A two-dimensional donor with Rashba and Dresselhaus couplings, in a Zeeman field

In effective atomic units, H = ½p² + 1.75σ_xp_y − 1.25σ_yp_x − 0.1σ_z − 1/r, with Pauli matrices σ. The Rashba and Dresselhaus constants are 1.5 and 0.25, with x along [110]. Enclose E, the lowest level with J_z = L_z + σ_z/2 ≡ 1/2 mod 2, in the 2D continuum.

Bounds, including intermediate ones, are rounded outwards (lower ones down, upper ones up), and each ε up to which W ≥ 0 is proved is rounded down. Gaps and percentages come from the printed numbers.

Without the attraction, H₀ has the lowest band ½p² − √((1.75p_y)² + (1.25p_x)² + 0.1²). At its minimum the spin makes an angle with the field whose cosine is 8/245, and the energy is E₀ = −1.75²/2 − 0.1²/6.125 ≈ −1.53288.

Absorbing the coupling into a matrix gauge field costs at most (1.5625 + 3.0625)/2, so the diamagnetic inequality gives E ≥ −2 − 2.3125 − 0.1 = −4.4125. Giving 0.265p² to the attraction puts its lowest level in this sector, n = 1/2, at −2/0.53. Then the band of H₀ − 0.265p² starts at −1.75²/0.94 − 0.47·0.1²/6.125 ≥ −3.259. Together, E ≥ −7.033. From above, the trial function e^(−λr) with n, m, spin = 1/2, 0, ↑ has ⟨H⟩ = 0.5λ² − 2λ − 0.1, and λ = 2 gives E ≤ −2.1.

To prove E ≥ ε, show that H − ε has no negative eigenvalue. For a share t of the kinetic energy, write H − ε = [t(p² + λ²)/2 − 1/r] + W. The bracket is diagonal in the Sturmians, which are Coulomb functions with the common exponent λ and ⟨1/r⟩ = 1. Its entries are tλn − 1, with n = radial nodes + |m| + ½, so only the first few are negative. If W ≥ 0, then W ≥ WP(PWP)⁻¹PW for any projector P (Aronszajn), and with P on a few Sturmians that leaves a finite matrix. For one function φ, with w = ⟨s, Wφ⟩ on each Sturmian s, the determinant changes sign, so that one negative eigenvalue is lifted, if ⟨φ, Wφ⟩ + Σw²/(tλn − 1) < 0. Sturmians left out of a table have w = 0.

Take t = 0.43, λ = 3 and ε = −4.66. Then the band of H₀ − 0.215p² starts at −1.75²/1.14 − 0.57·0.1²/6.125 ≥ −2.68734. That is at least ε + tλ²/2 = −2.725, so W ≥ 0. For the single Sturmian φ with n, m, spin = 1/2, 0, ↑,
  Wφ = [0.855/r + 0.16 + 1.75σ_xp_y − 1.25σ_yp_x − 0.1σ_z]φ.
The table has each operator's element between s and φ at λ = 1. By scaling, w is their sum with the weights 0.16/3 ≈ 0.053333, 1.75, −1.25 and −0.1/3 ≈ −0.033333, plus 0.855 for s = φ.
s (n, m, spin) | overlap | σ_xp_y | σ_yp_x | σ_z | w | tλn − 1 | w²/(tλn − 1)
1/2, 0, ↑ | 1/2 | 0 | 0 | 1/2 | 0.86500 | −0.355 | −2.1077
3/2, 0, ↑ | −1/2 | 0 | 0 | −1/2 | −0.010000 | 0.935 | 1.07e-4
3/2, 1, ↓ | 0 | √2/4 | −√2/4 | 0 | 1.0607 | 0.935 | 1.2033
3/2, −1, ↓ | 0 | −√2/4 | −√2/4 | 0 | −0.17678 | 0.935 | 0.033424
The last column and ⟨φ, Wφ⟩ = 0.86500 add up to −0.0059 < 0. That lifts the bracket's only negative entry, so E ≥ −4.66.

A mixture φ = Σ c·s does better, at t = 0.36, λ = 3 and ε = −4.14. Then the band of H₀ − 0.18p² starts at −1.75²/1.28 − 0.64·0.1²/6.125 ≥ −2.39363. That covers ε + tλ²/2 = −2.52. With ⟨X⟩ for ⟨s, Xφ⟩ at λ = 3,
  w = ⟨s, Wφ⟩ = 1.92·n·c − 0.36⟨1⟩ + 1.75⟨σ_xp_y⟩ − 1.25⟨σ_yp_x⟩ − 0.1⟨σ_z⟩.
s (n, m, spin) | c | ⟨1⟩ | ⟨σ_xp_y⟩ | ⟨σ_yp_x⟩ | ⟨σ_z⟩ | w | tλn − 1 | w²/(tλn − 1)
1/2, 0, ↑ | 20 | 3.3333 | −2.4749 | 1.7678 | 3.3333 | 11.126 | −0.46 | −269.10
3/2, 0, ↑ | 0 | −3.3333 | 0 | 0 | −3.3333 | 1.5333 | 0.62 | 3.7919
3/2, 1, ↓ | −6 | −3.0000 | 7.0711 | −7.0711 | 3.0000 | 4.7133 | 0.62 | 35.831
3/2, −1, ↓ | 1 | 0.500000 | −7.07107 | −7.07107 | −0.500000 | −0.78554 | 0.62 | 0.995
5/2, 0, ↑ | 0 | 0 | 2.4749 | −1.7678 | 0 | 6.5408 | 1.7 | 25.166
5/2, 1, ↓ | 0 | 1.73205 | 0 | 0 | −1.73205 | −0.45033 | 1.7 | 0.119
5/2, −1, ↓ | 0 | −0.288675 | 0 | 0 | 0.288675 | 0.075056 | 1.7 | 0.00331
5/2, 2, ↑ | 0 | 0 | −5.1962 | −5.1962 | 0 | −2.5981 | 1.7 | 3.9707
5/2, −2, ↑ | 0 | 0 | −0.86603 | 0.86603 | 0 | −2.5981 | 1.7 | 3.9707
Here Σ cw = 193.5 and the last column sums to −195.3. Their total is negative, so E ≥ −4.14.

Now P takes all Sturmians with n ≤ N. The upper bound is Rayleigh–Ritz's in the same shells, with its own λ, and both are checked in interval arithmetic.
N | functions | λ | t | lower | upper | gap/binding | seconds, given λ
1/2 | 1 | 3 | 0.43 | −4.66 | −2.1 | 1.0 | 0.009
3/2 | 4 | 2.9 | 0.38 | −4.08 | −3.80 | 0.11 | 0.009
5/2 | 9 | 2.9 | 0.37 | −3.988 | −3.942 | 0.019 | 0.009
9/2 | 25 | 2.9 | 0.368 | −3.97144 | −3.97069 | 3.1e-4 | 0.01
13/2 | 49 | 2.9 | 0.367 | −3.9711989 | −3.9711868 | 5.0e-6 | 0.02
19/2 | 100 | 2.9 | 0.36 | −3.971195012 | −3.971194987 | 1.0e-8 | 0.02
With E₀ = −60089/39200, the binding energy obeys 2.438312333 ≤ E₀ − E ≤ 2.438312359, and relative gaps use its lower end. The earlier lower bounds fall short of the best upper one by 18% (diamagnetic inequality), 126% (shared kinetic energy), 28% (one-function projection) and 6.9% (mixture).

Perturbation theory from −2 adds −0.1 at first order, and −2.3125 (|m| = 1) at second order. Its total, −4.413, is below the best lower bound by 18% of the binding energy.

Keeping only the lowest angular momenta, at N = 9/2 and the same λ, with t searched afresh:
max abs(m) | its weight in ψ at N = 19/2 (uncertified) | lower | upper
0 | 0.7092 | −4.59 | −2.0
1 | 0.2771 | −4.006 | −3.920
2 | 0.0117 | −3.9747 | −3.9623
3 | 0.0018 | −3.97154 | −3.97043

At N = 9/2 and λ = 2.9, a small t leaves more Sturmians with tλn < 1, and a large t makes W ≥ 0 fail sooner:
t | 1/(tλ) | W ≥ 0 is proved up to ε = | lower
0.04 | 8.62 | −1.765 | none found
0.09 | 3.83 | −2.063 | −3.983
0.2 | 1.72 | −2.757 | −3.9728
0.368 | 0.937 | −3.9714 | −3.97144
0.68 | 0.507 | −7.646 | −7.65

The best Ritz function's moments (uncertified), with the first trial's in brackets, are ⟨1/r⟩ ≈ 4.40 (4.00), ⟨r⟩ ≈ 0.438 (0.500), ⟨σ_xp_y⟩ ≈ −1.46 (0), ⟨σ_yp_x⟩ ≈ 0.713 (0) and ⟨σ_z⟩ ≈ 0.442 (1.00).

Other levels, bounded the same way:
sector | level | lower | upper | level − E ≥ | ≤
J_z ≡ −1/2 mod 2 | 1 | −3.8876 | −3.8875 | 0.0835 | 0.0837

The sector's lowest level of H + gσ_z is concave in g, and its slope is the mean ⟨σ_z⟩. So the chords between lower bounds at ±g and E ≤ −3.971194987 enclose that mean.
g | lower at g | lower at −g | mean ≥ | ≤
0.03 | −3.958037369 | −3.984562265 | 0.4385 | 0.4456
0.003 | −3.969869775 | −3.972522344 | 0.44173 | 0.44246
0.0003 | −3.971062394 | −3.971327651 | 0.44197 | 0.44222